17 spin-polarized electrons in a three-dimensional parabolic dot

N = 17 spin-polarized electrons have H = Σ½(pᵢ² + rᵢ²) + ΣV(rᵢⱼ) on ℝ³, in oscillator units, with V = 1/r for each of 136 pair distances r. This is Hooke's atom with ω = 1 in atomic units. E is the ground-state energy.

Bounds are rounded outwards (lower ones down, upper ones up), and the constants in the tangent bound in the safe direction. Gaps come from the printed numbers.

Filling shells gives 1 × 1.5 + 3 × 2.5 + 6 × 3.5 + 7 × 4.5 = 61.5 for V = 0, of which 60 is internal. Keeping fractions x of the internal kinetic energy and y of the trap leaves 60√(xy).

Tangent: convexity in r² gives 1/r ≥ 3/(2 × 3.25) − r²/(2 × 3.25³). Over 136 pairs that uses 17 × 1/3.25³ ≤ 0.49523 of the trap, so E ≥ 1.5 + 60√0.50477 + 204/3.25, at least 106.89.

Pairs: give them 0.1 of the kinetic energy and 0.55 of the trap, as 0.2p²/17 + 0.55r²/34 + 1/r each. Its levels are certified to be at least 0.5045 in odd states. So E ≥ 1.5 + 60√(0.9 × 0.45) + 136 × 0.5045 ≥ 108.29. Giving them everything, as Hall and Post do, yields 100.11.

Onsager: centre a countercharge 17 on the centre of mass, ρ = 0, filling a ball of radius 3.2. Its potential is at least 25.5(1 − ρ²/30.72)/3.2, and its self-energy is 173.4/3.2. Spreading each electron in a ball of radius 3.2/∛17 costs at most 0.9∛17/3.2. As field energy is positive, ΣV + 0.51880 × ½Σρᵢ² ≥ 1 × (81.281 − 12.294) up to rounding, so E ≥ 1.5 + 60√0.48120 + 68.987, at least 112.10.

From above, average the C(10, 7) determinants of least quanta at internal frequency Ω. By relative quanta q, with 1/r in units of √(Ω/2π):
q | pairs | ⟨1/r⟩ | product
1 | 1061/16 | 4/3 | 88.417
3 | 435/8 | 1 | 54.375
5 | 245/16 | 5/6 | 12.760
The sum is 155.552, so the energy is 1.5 + 30(Ω + 1/Ω) + 62.056√Ω, and Ω = 0.66 gives E ≤ 117.17.

Relative to the shift 117.17 − 61.5, the gaps are 18% for the tangent, 16% for pairs and 9.1% for Onsager, so 112.10 ≤ E ≤ 117.17.

For other N:
N | free | tangent point | tangent bound | radius | Onsager | Ω | upper
8 | 23 | 2.8 | 33.64 | 2.75 | 34.07 | 0.76 | 35.88
16 | 57 | 3.2 | 97.45 | 3.15 | 101.89 | 0.67 | 106.59
18 | 66 | 3.3 | 116.61 | 3.2 | 122.65 | 0.66 | 128.08
34 | 152 | 3.8 | 315.76 | 3.75 | 342.20 | 0.57 | 354.34